Three spinless fermions on a ring with two barriers

Three spinless fermions (ħ = m = 1) move in the continuum on a ring of circumference 10, with −5 ≤ x ≤ 5, in the potential v(x) = 0.2χ[−3, −2] + χ[2.25, 2.75], where χ is 1 on its interval and 0 elsewhere. They have the softened dipolar repulsion w(r) = 2/(r² + 0.5625)^(3/2) along the chord r = (10/π)|sin(πΔx/10)|. E is the lowest level without flux. What does a flux Φ of half a quantum do?

Bounds, including those on w and one-particle levels, are rounded outwards (lower ones down, upper ones up). Tabulated gaps come from the printed numbers.

The lowest one-particle levels are:
Φ | orbital | free wavenumber | energy to first order in v | certified at least
0 | 1 | 0 | 0 + 0.070 | 0.052
0 | 2, 3 | ±(1/5)π | 0.197 + 0.070 ± 0.068 | 0.199, 0.317
0 | 4, 5 | ±(2/5)π | 0.790 + 0.070 ± 0.062 | 0.797, 0.920
0 | 6, 7 | ±(3/5)π | 1.777 + 0.070 ± 0.053 | 1.793, 1.903
½ | 1, 2 | ±(1/10)π | 0.049 + 0.070 ± 0.030 | 0.084, 0.117
½ | 3, 4 | ±(3/10)π | 0.444 + 0.070 ± 0.031 | 0.484, 0.541
Dropping w gives E ≥ 0.052 + 0.199 + 0.317 = 0.568, and w ≥ w(10/π) ≥ 0.057 for each of three pairs raises that to 0.739.

A preliminary trial state gives E ≤ 1.08. Bazley's inequality w ≥ P[P(w + c)⁻¹P]⁻¹P − c holds for any projection P and shift c > 0. If P keeps the orbital products with energy under the cutoff 1.08 + 3c, all others stay at or above 1.08, and a finite matrix gives the bound. Projected singly, the pairs in the orbitals (1,2,3), even or odd under exchange, would trade means for harmonic means:
pair | number | ⟨w⟩ | 1/⟨1/(w + 0.02)⟩ − 0.02
(1,2) odd | 1 | 0.790 − 0.668 ≈ 0.122 | 0.081
(1,3) odd | 1 | 0.684 − 0.518 ≈ 0.166 | 0.092
(2,3) odd | 1 | 0.558 − 0.266 ≈ 0.292 | 0.143
First order is about 0.568 + 0.122 + 0.166 + 0.292 ≈ 1.148. The cutoff 1.14 keeps two states and gives 0.887. The best trial state's main configurations in the first eight orbitals have these uncertified weights.
orbitals | energy | in that matrix's lowest state | in the best trial state
(1,2,3) | 0.052 + 0.199 + 0.317 = 0.568 | 1.0000 | 0.9654
(1,4,5) | 0.052 + 0.797 + 0.920 = 1.769 | left out | 0.0234
(2,4,6) | 0.199 + 0.797 + 1.793 = 2.789 | left out | 0.0021
(1,3,4) | 0.052 + 0.317 + 0.797 = 1.166 | left out | 0.0020
(1,6,7) | 0.052 + 1.793 + 1.903 = 3.748 | left out | 0.0015
(2,5,7) | 0.199 + 0.920 + 1.903 = 3.022 | left out | 0.0015
(3,4,7) | 0.317 + 0.797 + 1.903 = 3.017 | left out | 0.0011
all others | – | under 0.0005 | 0.0030

Rayleigh–Ritz gives upper bounds, and gaps are relative to w's effect, 0.504.
c | cutoff | states | lower | upper | gap | time
0.02 | 1.14 | 2 | 0.88 | 1.15 | 54% | 70 ms
0.1 | 1.38 | 6 | 0.93 | 1.15 | 44% | 80 ms
0.5 | 2.58 | 16 | 1.040 | 1.102 | 12% | 50 ms
1 | 4.08 | 40 | 1.063 | 1.076 | 2.6% | 90 ms
2 | 7.08 | 107 | 1.0695 | 1.0727 | 0.63% | 0.10 s
5 | 16.08 | 413 | 1.07149 | 1.07175 | 0.052% | 0.24 s
10 | 31.08 | 1200 | 1.071642 | 1.071674 | 0.0063% | 2.4 s
So 1.071642 ≤ E ≤ 1.071674. Even without w, the enclosures of the orbital energies would leave a gap of 1.7×10⁻⁵. The trial state has ⟨Σw⟩ ≈ 0.450 and largest natural occupations 0.994, 0.972, 0.971, 0.027.

The same method encloses the other state.
state | bound without w | main orbitals and weight | lower | upper | minus E
lowest level at Φ = ½ | 0.685 | (1,2,3), 96% | 1.183146 | 1.183170 | [0.111472, 0.111528]
The flux raises the ground state by between 0.111472 and 0.111528.

Other repulsions give:
w | ground state at Φ = 0 | at Φ = ½ | shift
0.2/(r² + 0.5625)^(3/2) | [0.62604, 0.62607] | [0.74167, 0.74170] | [0.11560, 0.11566]
0.5/(r² + 0.5625)^(3/2) | [0.70771, 0.70776] | [0.82257, 0.82261] | [0.11481, 0.11490]
1/(r² + 0.5625)^(3/2) | [0.83603, 0.83611] | [0.94965, 0.94972] | [0.11354, 0.11369]
3/(r² + 0.5625)^(3/2) | [1.28835, 1.28856] | [1.39818, 1.39837] | [0.10962, 0.11002]